Lowest level of a quantum-well structure with 150 meV barriers

In this cross-section the outer rectangles reach to infinity. The inner columns are 4, 8 and 8 nm wide, and the inner rows, from the top, 3 and 6 nm high.

  1   [2]   3    4    5
  6   [7]  [8]  [9]  10
 11  [12] [13]  14   15
 16  [17]  18   19   20

Brackets mark the well material, with V = 0 and effective mass m = 0.067. Elsewhere V = 150 meV and m = 0.084. Bound the lowest level E of −∇·c∇ + V in the plane, where c = (38.1/m) meV·nm², and its binding energy below the continuum of the quantum wells. Where is the coarse lower bound's slack?

Bounds, including those on the binding energy, are rounded outwards (lower ones down, upper ones up). Gaps and binding energies come from the printed bounds.

In meV and nm, c = 568.7 in the well and 453.6 outside. Motion along any one column or row costs at least that line's one-dimensional lowest level ε.

line | well widths | ε ≥
column 1, 6, 11, 16 | no well | 150
column 2, 7, 12, 17 | unbounded | 0
column 3, 8, 13, 18 | 9 nm | 31
column 4, 9, 14, 19 | 3 nm | 93.3
column 5, 10, 15, 20 | no well | 150
row 1, 2, 3, 4, 5 | 4 nm | 75.2
row 6, 7, 8, 9, 10 | 20 nm | 9.4
row 11, 12, 13, 14, 15 | 12 nm | 20.8
row 16, 17, 18, 19, 20 | 4 nm | 75.2

The outermost lines put the continuum's edge between 75.2316 and 75.2317. With ε as the potential along the other axis, and the smaller c throughout, the adiabatic bound is E ≥ 37.8 by columns and 37.2 by rows. Hard walls around a 12×9 nm rectangle give E ≤ 568.7×25π²/1296 ≤ 108.3, too high to show binding.

Hersch's method gives each shared border its own number p, and adds p∫ψ² over that border to the energy on one side and −p∫ψ² on the other, which changes nothing in total. Each rectangle then separates into intervals with these Robin coefficients at their ends (c∂ψ/∂n + pψ = 0), and E is at least the lowest rectangle's level. The table gives each interval's two coefficients and its ground state, with rounded constants and coordinates measured within the rectangle, and adds up the exact levels, each rounded down.

rectangle | x ends: ground state | y ends: ground state | level ≥
1 | (open, −212): exp(0.467x) | (−54, open): exp(−0.119y) | 150 − 99.1 − 6.5 = 44.4
2 | (212, 86): cos(0.323x − 0.86) | (−92, open): exp(−0.162y) | 59.4 − 14.9 = 44.5
3 | (−86, 46): cosh(0.195(8−x) + 0.58) | (−200, open): exp(−0.441y) | 150 − 17.3 − 88.2 = 44.5
4 | (−46, 202): sinh(0.0337(8−x) + 0.076) | (−218, open): exp(−0.481y) | 150 − 0.6 − 104.8 = 44.6
5 | (−202, open): exp(−0.445x) | (−84, open): exp(−0.185y) | 150 − 90.0 − 15.6 = 44.4
6 | (open, −228): exp(0.503x) | (−18, 54): cos(0.142y + 0.27) | 150 − 114.7 + 9.1 = 44.4
7 | (228, −16): sin(0.232x + 0.52) | (−30, 92): cos(0.158y + 0.32) | 30.4 + 14.2 = 44.6
8 | (16, 138): sin(0.150(8−x) + 0.55) | (−38, 200): cos(0.235y + 0.28) | 12.8 + 31.3 = 44.1
9 | (−138, 282): sinh(0.239(8−x) + 0.53) | (66, 218): cos(0.369y − 0.30) | −32.5 + 77.6 = 45.1
10 | (−282, open): exp(−0.622x) | (166, 84): cos(0.395y − 0.75) | 150 − 175.4 + 70.8 = 45.4
11 | (open, −228): exp(0.503x) | (56, 18): cos(0.154y − 0.67) | 150 − 114.7 + 10.8 = 46.1
12 | (228, −26): sin(0.217x + 0.50) | (96, 30): cos(0.176y − 0.76) | 26.7 + 17.6 = 44.3
13 | (26, 212): sin(0.174(8−x) + 0.44) | (198, 38): sin(0.218y + 0.56) | 17.2 + 27.0 = 44.2
14 | (−212, 140): cosh(0.468(8−x) + 0.79) | (172, −66): sinh(0.106y + 0.29) | 150 − 99.2 − 5.1 = 45.7
15 | (−140, open): exp(−0.309x) | (44, −166): cosh(0.371y + 0.27) | 150 − 43.3 − 62.5 = 44.2
16 | (open, −210): exp(0.463x) | (open, −56): exp(0.123y) | 150 − 97.3 − 7.0 = 45.7
17 | (210, 92): cos(0.327x − 0.85) | (open, −96): exp(0.169y) | 60.6 − 16.3 = 44.3
18 | (−92, 136): sinh(0.200(8−x) + 0.80) | (open, −198): exp(0.437y) | 150 − 18.1 − 86.5 = 45.4
19 | (−136, 214): sinh(0.299(8−x) + 0.75) | (open, −172): exp(0.379y) | 150 − 40.5 − 65.3 = 44.2
20 | (−214, open): exp(−0.472x) | (open, −44): exp(0.0970y) | 150 − 101.0 − 4.3 = 44.7

Hence E ≥ 44.1, set by rectangle 8. Subdividing tightens this. Each row below uses the optimal p on its grid for the lower bound, and Rayleigh–Ritz with piecewise biquadratic functions for the upper one. Those end in exponential tails.

parts per inner side | per open side | numbers p | lower | upper | gap/binding | time
1 | 1 | 31 | 44.43 | 47.72 | 11% | 9 ms
2 | 2 | 142 | 45.06 | 45.65 | 2.0% | 30 ms
4 | 4 | 604 | 45.256 | 45.354 | 0.33% | 70 ms
8 | 8 | 2488 | 45.316 | 45.342 | 0.087% | 0.2 s
16 | 17 | 10676 | 45.3337 | 45.3398 | 0.020% | 1.5 s

It binds by 29.8918 to 29.8980 meV (the table divides by the first), where the adiabatic bound allows 37.5 and the certificate 31.2.

With undivided rectangles, the best p makes all 20 levels equal, and their Lagrange multipliers act as probabilities. On the best trial state the 20 inequalities have a total slack of 45.3398 − 44.43 ≈ 0.91. The shares, uncertified, are:

rectangle | multiplier | trial probability | slack
13 | 39.2% | 39.8% | 6.8%
12 | 16.4% | 17.2% | 5.1%
8 | 16.0% | 16.1% | 4.4%
7 | 6.8% | 7.3% | 3.0%
2 | 4.7% | 3.7% | 11.5%
17 | 4.8% | 3.7% | 10.5%
3 | 2.9% | 3.1% | 21.8%
18 | 2.7% | 2.9% | 24.0%
11 | 1.5% | 1.6% | 0.1%
14 | 1.3% | 1.4% | 6.6%
9 | 1.4% | 1.2% | 2.3%
6 | 0.6% | 0.7% | <0.1%
1 | 0.6% | 0.5% | 0.9%
16 | 0.7% | 0.5% | 0.8%
4 | 0.3% | 0.2% | 1.6%
19 | 0.1% | 0.1% | 0.5%
the other four together | <0.1% | <0.1% | 0.1%